Casimir bounds for spins 3/2 on a triangulated polyhedron with 11 vertices

All 11 sites have spin s = 3/2. H = Σ J Sᵢ·Sⱼ over 27 bonds:
J = 1 on the path 1–2–…–11, 1–3, 1–9, 1–11, 2–6, 2–11, 3–5, 3–6, 3–9, 4–8, 4–9, 5–8, 6–8, 6–11, 7–10, 7–11, 8–10, 9–11
Bound E₀, the lowest of its 4,194,304 energies, by splitting H into solvable pieces.

Bounds are rounded outwards (lower ones down, upper ones up). Gaps, the slack and its shares come from the printed numbers.

If H is a sum of pieces, E₀ is at least the sum of their lowest eigenvalues. S(A) sums the spins on the sites A, so S(A)² = Σ s(s+1) + 2Σ Sᵢ·Sⱼ. Two such spins of sizes a and b, coupled to c (written a ⊗ b → c), have S(A)·S(B) = [c(c+1) − a(a+1) − b(b+1)]/2. Images are under the 12 symmetries generated by (3 11)(4 10)(5 7), (1 2)(4 5)(6 9)(7 10) and (1 4)(2 5)(8 11).

Minimizing each bond, E₀ ≥ −27×(3/2)×(3/2 + 1) = −101.25. That would need S₃·S(1,2,4,5,6,9) = −6×3.75 = −22.5, below its minimum −15.

A star is a site with some of its neighbours. A linear program shares the couplings among stars:
  0.5 S₃·S(1,2,4,5,6,9) ≥ −0.5×(3/2)×(9 + 1) = −7.5; likewise S₈·S(4,5,6,7,9,10) and S₁₁·S(1,2,6,7,9,10)
  0.5 S₆·S(2,3,5,7,8,11) ≥ −0.5×(3/2)×(9 + 1) = −7.5; likewise S₉·S(1,3,4,8,10,11)
  0.5 S₁·S(2,3,9,11) ≥ −0.5×(3/2)×(6 + 1) = −5.25 [6 images]
Pairs in several pieces get their full J: 2×0.5 = 1 on 1–2, 1–3, 1–9, 3–6 (and pairs equivalent by symmetry). So E₀ ≥ −3×7.5 − 2×7.5 − 6×5.25 = −69. No weights do better: ⟨Sᵢ·Sⱼ⟩ = −3.5 on 1–2; −2.375 on 1–3; −2.25 on 1–9; −2.75 on 3–6 (and images) obeys all such inequalities at this energy. But it makes S(1,2,3)² = 11.25 + 2×(−3.5 − 2×2.375) = −5.25, below its minimum 0.75.

Adding triangles:
  0.25 S(1,2,3)² ≥ 0.25×(1/2)×(3/2) = 0.1875; likewise S(1,2,11)², S(3,4,5)², S(4,5,8)², S(7,8,10)² and S(7,10,11)²
  0.25 S(1,3,9)² ≥ 0.25×(1/2)×(3/2) = 0.1875 [12 images]
Pairs in several pieces get their full J: 2×0.5 = 1 on 1–2, 1–3, 1–9, 3–6 (and pairs equivalent by symmetry). Subtract the squares' s(s+1) terms, 13.5×3.75 = 50.625. So E₀ ≥ 6×0.1875 + 12×0.1875 − 50.625 = −47.25. Bicliques such as S(3,8)·S(4,5,6,9) gain nothing.

S(A)², S(B)² and S(A)·S(B) commute, so mixed pieces are solvable too, bonded or not:
  S₃·S(1,2,4,5,6,9) + 0.18 S(1,2,4,5,6,9)² is least at 3/2 ⊗ 4 → 5/2: (−7.5) + 0.18×20 = −3.9 [3 images]
  −0.18 S(1,2,6)·S(4,9,10) + 0.07 S(1,2,6)² + 0.08 S(4,9,10)² is least at 9/2 ⊗ 9/2 → 9: −0.18×20.25 + 0.07×24.75 + 0.08×24.75 = 0.0675 [6 images]
  −0.16 S₁·S₄ ≥ −0.16×(3/2)×(3/2) = −0.36; likewise S₁·S₁₀, S₂·S₅, S₂·S₇, S₄·S₁₀ and S₅·S₇
  −0.32 S₁·S₆ ≥ −0.32×(3/2)×(3/2) = −0.72; likewise S₂·S₉, S₄·S₆, S₅·S₉, S₆·S₁₀ and S₇·S₉
Pairs in several pieces get their full J: 2×0.36 + 2×0.14 = 1 on 1–2; 0.36 + 0.16 − 0.16 − 2×0.18 = 0 on 1–4; 0.36 − 2×0.18 = 0 on 1–5; 2×0.36 + 0.14 − 3×0.18 − 0.32 = 0 on 1–6; 2×0.36 + 2×0.16 + 0.14 − 0.18 = 1 on 1–9; 3×0.36 − 6×0.18 = 0 on 6–9 (and pairs equivalent by symmetry). Subtract the squares' s(s+1) terms, 5.94×3.75 = 22.275. So E₀ ≥ −3×3.9 + 6×0.0675 − 6×0.36 − 6×0.72 − 22.275 = −40.05.

Any state's mean energy bounds E₀ from above. A collinear state with 2, 5, 7, 9 down frustrates 1–3, 1–11, 3–4, 3–6, 4–8, 6–8, 6–11, 8–10, 10–11 and gives −18×2.25 + 9×2.25 = −20.25. In a coupled state Sᵢ acts as gᵢS(A) (projection theorem), with g = 1 at first. Joining A to B adds the energy K times the product S(A)·S(B), where K = Σ J gᵢgⱼ over the bonds between them:
  Align S(1,4,6,10) to 6: g = 1/4.
  Align S(2,5,7,9) to 6: g = 1/4.
  Align S(3,8,11) to 9/2: g = 1/3.
  S(1,4,6,10) with S(2,5,7,9), 6 ⊗ 6 → 6: product (42 − 42 − 42)/2 = −21, K = 9×1×(1/4)×(1/4) = 0.5625, energy −11.8125; g scales by 1/2 and 1/2.
  S(1,2,4,5,6,7,9,10) with S(3,8,11), 6 ⊗ 9/2 → 3/2: product (3.75 − 42 − 24.75)/2 = −31.5, K = 18×1×(1/8)×(1/3) = 0.75, energy −23.625.
So E₀ ≤ −11.8125 − 23.625 = −35.4375, with S = 3/2.

method | certified E₀ | relative gap to −36.938
27 bonds | ≥ −101.250 | 174%
+ 351 stars | ≥ −69.000 | 87%
+ 18 triangles | ≥ −47.250 | 28%
+ 58 bicliques | ≥ −47.250 | 28%
21 pieces as above | ≥ −40.050 | 8.4%
best mixed pieces found on pairs, ≤ 6 connected sites, stars or bicliques (0.1 s) | ≥ −39.763 | 7.6%
SDP, ⟨O†O⟩ ≥ 0 for O linear in the spins (10 moments, <0.1 s) | ≥ −50.626 | 37%
SDP, O quadratic (181 moments, 0.3 s) | ≥ −37.502 | 1.5%
collinear | ≤ −20.250 | 45%
coupled | ≤ −35.437 | 4.1%
matrix-product state (80 multiplets kept, S = 1/2, 2 s) | ≤ −36.938 | 0

Uncertified ⟨Sᵢ·Sⱼ⟩, averaged over images, in the matrix-product state (coupled state in brackets): −1.99 (−1.31) on 1–2, −1.15 (−1.31) on 1–3, −1.65 (−1.31) on 1–9, −1.22 (−1.31) on 3–6. The last split's slack, −36.938 + 40.05 = 3.112, divides among its pieces by how far their means in that state (from unrounded correlations) exceed their minima:
piece | mean | minimum | share with images
−0.18 S(1,2,6)·S(4,9,10) + 0.07 S(1,2,6)² + 0.08 S(4,9,10)² | 0.394 | 0.0675 | 63%
S₃·S(1,2,4,5,6,9) + 0.18 S(1,2,4,5,6,9)² | −3.682 | −3.9 | 21%
−0.32 S₁·S₆ | −0.672 | −0.72 | 9%
−0.16 S₁·S₄ | −0.325 | −0.36 | 7%